Borromean windows of AABB and its parts, in hollow wells

Particles move in the three-dimensional continuum at zero total momentum, with H = Σkᵢpᵢ² + gΣxᵢⱼ v(rᵢⱼ), p = −i∇ and v(r) = −r exp(−r). Here k = ħ²/2m is 1 for A and 1/10 for B, and x is 1.8 for AA, 1 for AB and 0.091 for BB. Like particles are bosons. For AAB, ABB and AABB, numbered as written, bound the critical g above which H has negative spectrum. Which can be bound while none of their parts is?

Bounds are rounded outwards (lower ones down, upper ones up), which can only narrow a proved window. The table's ratios come from the printed bounds, and are also rounded outwards.

Counting nodes at zero energy shows that p² + gv first binds at g₀ ∈ [0.67668, 0.67669]. So a pair binds at g₀(kᵢ + kⱼ)/x, which is in [0.7518, 0.7519] for AA, [0.7443, 0.7444] for AB and [1.4872, 1.4873] for BB.
If the kinetic energy T is at least Σaᵢⱼpᵢⱼ², with each pᵢⱼ conjugate to rᵢⱼ, then H ≥ 0 for g ≤ g₀ min(a/x). The naive shares (kᵢ + kⱼ)/(number of bodies − 1) drop each pair's overall motion, and Hall and Post's (kᵢ + kⱼ)(mᵢ + mⱼ)/Σm do not. Better still, take a simplex with squared edges Dᵢⱼ, put (Dⱼₗ − Dᵢₗ)/2Dᵢⱼ of each spectator's pₗ into pᵢⱼ, match T whenever pᵢ = −pⱼ and the rest vanish, and tune D until a is nearly proportional to x. Shares and their equations are exact rationals, used unrounded, and decimals of a/x are rounded down. In the other direction, a trial state has negative energy above g = ⟨T⟩/⟨−Σxv⟩.

AAB. For AA and AB, the naive a/x = (5/9, 11/20) gives 0.3721, and Hall and Post's (5/27, 1.008) gives only 0.1253. Edges D₁₂ = 24 and D₁₃ = 17 give p₁₂ = (p₁ − p₂)/2 and p₁₃ = (p₁ − p₃)/2 − (7/34)p₂. Matching needs
a₁₂ + (288/289) a₁₃ = 2
(1/4) a₁₂ + (314/289) a₁₃ = 11/10
so T = (778/605) p₁₂² + (867/1210) (p₁₃² + p₂₃²). Now a/x ≥ (0.7144, 0.7165), and nothing binds up to 0.4834. A Gaussian with ⟨r²⟩ ≈ (39.3, 28.8) has ⟨T⟩ ≤ 0.1858 and ⟨Σxv⟩ ≤ −0.2593, so its energy is negative from g = 0.7166.

ABB. For AB and BB, the naive a/x = (11/20, 1.098) gives 0.3721, and Hall and Post's (0.5761, 2.093) gives 0.3898. Edges D₁₂ = 38 and D₂₃ = 23 give p₁₂ = (p₁ − p₂)/2 − (15/76)p₃ and p₂₃ = (p₂ − p₃)/2. Matching needs
1.4863 a₁₂ + (1/4) a₂₃ ≈ 1.1
0.1832 a₁₂ + a₂₃ ≈ 0.2
so T ≈ 0.7289 (p₁₂² + p₁₃²) + 0.06649 p₂₃². Now a/x ≥ (0.7288, 0.7306), and nothing binds up to 0.4931. A Gaussian with ⟨r²⟩ ≈ (33.5, 21.0) has ⟨T⟩ ≤ 0.1050 and ⟨Σxv⟩ ≤ −0.1440, so its energy is negative from g = 0.7292.

AABB. For AA, AB and BB, the naive a/x = (10/27, 11/30, 0.7326) gives 0.2481, and Hall and Post's (0.1010, 11/20, 1.998) gives only 0.0683. Edges D₁₂ = 113, D₁₃ = 80 and D₃₄ = 43 give p₁₂ = (p₁ − p₂)/2, p₁₃ = (p₁ − p₃)/2 − (33/160)p₂ − (37/160)p₄ and p₃₄ = (p₃ − p₄)/2. Matching needs
a₁₂ + 1.9952 a₁₃ ≈ 2
(1/4) a₁₂ + 1.6216 a₁₃ + (1/4) a₃₄ ≈ 1.1
0.2889 a₁₃ + a₃₄ ≈ 0.2
so T ≈ 0.9555 p₁₂² + 0.5235 (p₁₃² + p₁₄² + p₂₃² + p₂₄²) + 0.04876 p₃₄². Now a/x ≥ (0.5308, 0.5234, 0.5358), and nothing binds up to 0.3541. A Gaussian with ⟨r²⟩ ≈ (42.3, 30.7, 17.2) has ⟨T⟩ ≤ 0.2108 and ⟨Σxv⟩ ≤ −0.4002, so its energy is negative from g = 0.5268.

Sums of correlated Gaussians (their number and time in brackets) give upper bounds. The last column is the critical g relative to the g at which one of the cluster's pairs first binds, so it is at most 1.
cluster | critical g ≥ | ≤, small basis | ≤, large basis | ratio
AAB | 0.4834 | 0.5831 (8, 0.2 s) | 0.5803 (32, 1.7 s) | [0.649, 0.780]
ABB | 0.4931 | 0.5902 (8, 0.2 s) | 0.5886 (32, 1.4 s) | [0.662, 0.791]
AABB | 0.3541 | 0.4512 (10, 0.6 s) | 0.4502 (48, 11 s) | [0.475, 0.605]
AAB is bound with no bound part for 0.5803 < g ≤ 0.7443. ABB is bound with no bound part for 0.5886 < g ≤ 0.7443. AABB is bound with no bound part for 0.4502 < g ≤ 0.4834.